Lehmann's bounds on two ¹A₁ levels of LiH₃⁴⁺ (75° rhombus, R = 1.5 bohr)

Two electrons move in the continuum around fixed nuclei: H(1), Li, H(2) and H(3) go round a rhombus of side R, whose angle at H(1) is 75°, where R = 1.5. In atomic units Ĥ = h₁ + h₂ + 1/r₁₂, with h = −∇²/2 − 1/r_H(1) − 3/r_Li − 1/r_H(2) − 1/r_H(3). Energies omit the nuclear repulsion, 2·1/1.5 + 2·3/1.5 + 3/1.826 + 1/2.38 ≈ 7.396. The point group is C2v, with H(1) at (0, 1.19, −0.30), Li at (0, 0, 0.61), H(2) at (0, −1.19, −0.30) and H(3) at (0, 0, −1.22). In the sector ¹A₁ (totally symmetric), the levels are E₀ ≤ E₁ ≤ …, with each multiplet counted once. Enclose the lowest few together.

Energy bounds are rounded outwards (lower ones and ρ down, upper ones up), and certified gaps are rounded up. The height above E₀ and its percentage come from the printed bounds.

The states of h below −0.85 are counted by the eigenvalues above 1 of its Birman–Schwinger kernel. Expanding that in 2024 Sturmians, with a bound on the rest, shows that eigenvalue number 30 is at most 0.976, so there are only 29: 12×a₁ + 7×b₂ + 7×b₁ + 3×a₂. Gaussian orbitals |i⟩ approximate those, and 3×a₁ + b₂ + b₁ more allow for correlation. Bounds on their residuals prove h ≥ Σ eᵢ|i⟩⟨i| − 0.85(1 − P), where P projects on all 34. These are the main ones used below, with their radius about the centre of charge, their mean inverse distance from each kind of centre (which shows where they sit) and their e:

orbital | √⟨r²⟩ | ⟨1/r_H(1)⟩ | ⟨1/r_Li⟩ | ⟨1/r_H(3)⟩ | e
1a₁ | 0.809 | 0.68 | 2.97 | 0.56 | −6.405
2a₁ | 1.28 | 0.84 | 0.88 | 1.10 | −3.614
3a₁ | 1.9 | 0.61 | 0.82 | 0.55 | −2.464
4a₁ | 1.9 | 0.61 | 0.69 | 0.91 | −2.223
5a₁ | 2.2 | 0.58 | 0.62 | 0.53 | −1.838
6a₁ | 2.6 | 0.44 | 0.48 | 0.51 | −1.681
7a₁ | 3.6 | 0.34 | 0.44 | 0.29 | −1.302

Without repulsion a configuration has its bare energy, the sum of its e. A state with an electron outside P is only known to lie above −6.405 − 0.85 = −7.255, a ceiling on every bound from these orbitals. Bazley's projection restores part of the repulsion: by Cauchy–Schwarz, 1/r₁₂ is at least the operator that is (Q r₁₂ Q)⁻¹ on a set Q of configurations and 0 elsewhere, so that replacement lowers every level.

Alone in Q, a configuration is lifted by 1/⟨r₁₂⟩, which is less than its true ⟨1/r₁₂⟩, while the others stay at their bare energies. The lowest few are:

sector | configuration | bare | ⟨r₁₂⟩ | bare + 1/⟨r₁₂⟩ | ⟨1/r₁₂⟩
¹A₁ | (1a₁)² | −6.405 − 6.405 = −12.810 | 0.7390 | −11.46 | 1.85
¹A₁ | 1a₁ 2a₁ | −6.405 − 3.614 = −10.019 | 1.537 | −9.37 | 0.877
¹A₁ | 1a₁ 3a₁ | −6.405 − 2.464 = −8.869 | 1.728 | −8.29 | 0.783
¹A₁ | 1a₁ 4a₁ | −6.405 − 2.223 = −8.628 | 1.910 | −8.10 | 0.706
¹A₁ | 1a₁ 5a₁ | −6.405 − 1.838 = −8.243 | 2.193 | −7.79 | 0.607
¹A₁ | 1a₁ 6a₁ | −6.405 − 1.681 = −8.086 | 2.613 | −7.70 | 0.476
¹A₁ | 1a₁ 7a₁ | −6.405 − 1.302 = −7.707 | 3.219 | −7.40 | 0.433

That projection supplies a ρ ≤ Eₙ. Take the lowest n Ritz functions ψ of K correlated Gaussians, with upper bounds λ and residuals r = (Ĥ − λ)ψ. If their matrix of (Ĥ − x)(Ĥ − ρ) has k negative eigenvalues, then at least k levels lie between x and ρ, so Eₙ₋ₖ > x. That is Lehmann's bound. Even with half its kinetic energy, h is certified to stay above −11.9. So with T the electrons' kinetic energy and any s > 0, Ĥ + c ≥ (T + s)/2 for c = 23.8 + s/2. Dividing the product by Ĥ + c gives a weighted bound, in which (ρ + c)μ takes the place of ‖r‖² when x is near λ, for a certified μ ≥ 2⟨r|(T + s)⁻¹|r⟩. For comparison, "one by one" estimates the gap from applying that to single functions from the top down, each taking as its ρ the better of the result for the level above and Bazley's bound on it.

¹A₁ has 15·16/2 (a₁⊗a₁) + 8·9/2 (b₂⊗b₂) + 8·9/2 (b₁⊗b₁) + 3·4/2 (a₂⊗a₂) = 198 configurations. With Q made from the lowest orbitals:

orbitals | size of Q | E₀ ≥ | E₁ ≥ | E₂ ≥
1 | 1 | −11.457 | −10.019 | −8.869
2 | 3 | −11.428 | −9.335 | −8.869
3 | 4 | −11.426 | −9.332 | −8.869
4 | 5 | −11.423 | −9.331 | −8.869
6 | 12 | −11.396 | −9.314 | −8.273
9 | 21 | −11.386 | −9.299 | −8.271
13 | 34 | −11.381 | −9.292 | −8.269
29 | 140 | −11.367 | −9.282 | −8.251
31 | 167 | −11.339 | −9.274 | −8.232
34 | 198 | −11.260 | −9.249 | −8.217

Take n = 2, ρ = −8.217, s = 5 and c = 26.3. In brackets is each Ritz value's gap to its weighted lower bound, with both rounded outwards:

K | λ₀ | λ₁ | seconds
8 | −11.044 (0.911) | −9.115 (2.214) | 0.8
16 | −11.103 (0.149) | −9.167 (0.803) | 1.6
32 | −11.112 (0.030) | −9.187 (0.188) | 3.4
64 | −11.1140 (0.0049) | −9.192 (0.027) | 9.3
128 | −11.11428 (0.00057) | −9.1929 (0.0035) | 29
256 | −11.114311 (0.000064) | −9.19300 (0.00039) | 100

At K = 256, the certified gaps compare with the estimates from the matrix's diagonal alone:

level | ‖r‖²/(ρ − λ) | unweighted gap | μ(ρ + c)/(ρ − λ) | weighted gap | one by one
E₀ | 0.530/2.897311 ≈ 0.18 | 0.19 | 1.00×10⁻⁵·18.083/2.897311 ≈ 6.2×10⁻⁵ | 0.000064 | 8.9×10⁻⁵
E₁ | 0.408/0.97600 ≈ 0.42 | 0.42 | 2.00×10⁻⁵·18.083/0.97600 ≈ 0.00037 | 0.00039 | 0.00037

level | leading configurations (uncertified) | best enclosure | height above E₀
E₀ | (1a₁)² 96% | [−11.114375, −11.114311] | —
E₁ | 1a₁ 2a₁ 93% | [−9.19339, −9.19300] | [1.920921, 1.921375] (±0.012%)